Seven quantum particles joined as a network of 12 bonds: bounds from springs

Seven distinguishable particles of mass 1 move in the two-dimensional continuum at zero total momentum. They are bonded along 16, 17, 25, 26, 27, 34, 36, 37, 45, 47, 56, 67, and H = Σpᵢ²/2mᵢ + Σ_bonds v(r), with ħ = 1. Bound the ground-state energy E for v = √r and v = r⁶.

Bounds are rounded outwards (lower ones down, upper ones up), and the constants in their formulas in the safe direction. Percentages come from the printed numbers.

If the kinetic energy is at least Σap², with each p conjugate to its bond, then E is at least the sum of the lowest levels e(a) of ap² + v. The naive split divides each particle's 1/2m equally among its bonds. Any springs kr²/2 on the bonds give a split that wastes nothing: if their ground state has ⟨r²⟩ = D on a bond, then a = kD²/2 and p = Σₗ⟨rₗ·r⟩pₗ/⟨r²⟩ (optimized Hall–Post). In the tables D, a and e are rounded down in turn, and sums count each bond of a row. For k = 1 the normal modes' z = ω² solve (z³ − 11z² + 36z − 35)(z³ − 13z² + 52z − 63) = 0, and are 1.80, 2.30, 3.29, 4.24, 5.91, 6.46, so Σω = ΣD ≈ 11.70.
bonds | naive a | D | a
16, 17 | 1/4 + 1/10 = 7/20 | 1.04211 | 0.54299
25, 34 | 1/6 + 1/6 = 1/3 | 1.02220 | 0.52244
26, 37 | 1/6 + 1/10 = 4/15 | 0.93453 | 0.43667
27, 36 | 1/6 + 1/10 = 4/15 | 0.95762 | 0.45851
45 | 1/6 + 1/6 = 1/3 | 1.05101 | 0.55231
47, 56 | 1/6 + 1/10 = 4/15 | 0.95520 | 0.45620
67 | 1/10 + 1/10 = 1/5 | 0.82947 | 0.34401

For v = √r, scaling gives e(a) ≥ 1.51575 a^(1/5). The best springs obey k ∝ 1/D^(3/4), solved by iteration (0.06 s) and rounded.
bond | naive e | e at k = 1 | tuned k | D | a | e
16 (×2) | 1.228 | 1.34148 | 0.81 | 1.14276 | 0.52888 | 1.33443
25 (×2) | 1.216 | 1.33117 | 0.83 | 1.10731 | 0.50884 | 1.32417
26 (×2) | 1.163 | 1.28427 | 0.91 | 0.98866 | 0.44473 | 1.28898
27 (×2) | 1.163 | 1.29687 | 0.89 | 1.01503 | 0.45847 | 1.29685
45 | 1.216 | 1.34605 | 0.81 | 1.15090 | 0.53645 | 1.33823
47 (×2) | 1.163 | 1.29556 | 0.88 | 1.02451 | 0.46183 | 1.29874
67 | 1.098 | 1.22445 | 1 | 0.86723 | 0.37604 | 1.24644
Summing over bonds gives E ≥ 14.180 (naive), 15.66920 (k = 1) and 15.67101 (tuned k). Parabolas α + 0.392 kr²/2 that touch v lie above it, so envelope theory gives Σα + Σω ≤ 10.230 + 10.899 × √0.392, and E ≤ 17.054. A Gaussian with variances sD has ⟨H⟩ ≤ 2.7246/s + 13.080 s^(1/4), so E ≤ 15.765 at s = 0.864. Write it as exp(−ρ²/4s). Any function of this hyperradius ρ sees at most −0.90820∇² + 7.1399 √ρ in 12 dimensions, the operator that reproduces those terms, so E ≤ 15.743.
Thus 15.67101 ≤ E ≤ 15.743. Relative to the best upper bound, the three splits fall short by 9.9%, 0.47% and 0.46%, and the envelope misses by 8.3%. Tuning the springs closes 2% of the gap left at k = 1.

For v = r⁶, scaling gives e(a) ≥ 2.60938 a^(3/4). The best springs obey k ∝ D², solved by iteration (0.06 s) and rounded.
bond | naive e | e at k = 1 | tuned k | D | a | e
16 (×2) | 1.187 | 1.6505 | 0.99 | 1.06651 | 0.56303 | 1.6960
25 (×2) | 1.144 | 1.6034 | 0.97 | 1.05609 | 0.54093 | 1.6458
26 (×2) | 0.968 | 1.4016 | 0.86 | 0.99617 | 0.42671 | 1.3776
27 (×2) | 0.968 | 1.4539 | 0.9 | 1.01570 | 0.46424 | 1.4675
45 | 1.144 | 1.6717 | 1 | 1.07190 | 0.57448 | 1.7218
47 (×2) | 0.968 | 1.4484 | 0.88 | 1.00564 | 0.44497 | 1.4216
67 | 0.780 | 1.1721 | 0.71 | 0.90359 | 0.28984 | 1.0307
Summing over bonds gives E ≥ 12.394 (naive), 17.9594 (k = 1) and 17.9695 (tuned k). Parabolas α + 2.63 kr²/2 that touch v lie below it, so envelope theory gives Σα + Σω ≥ −6.056 + 11.185 × √2.63, and E ≥ 12.083. A Gaussian with variances sD has ⟨H⟩ ≤ 2.7965/s + 617.20 s³, so E ≤ 18.915 at s = 0.197. Functions of its hyperradius see at most −0.93217∇² + 0.22962 ρ⁶ in 12 dimensions, so E ≤ 18.596.
Thus 17.9695 ≤ E ≤ 18.596. Relative to the best upper bound, the three splits fall short by 33%, 3.4% and 3.4%, and the envelope misses by 35%. Tuning the springs closes 2% of the gap left at k = 1.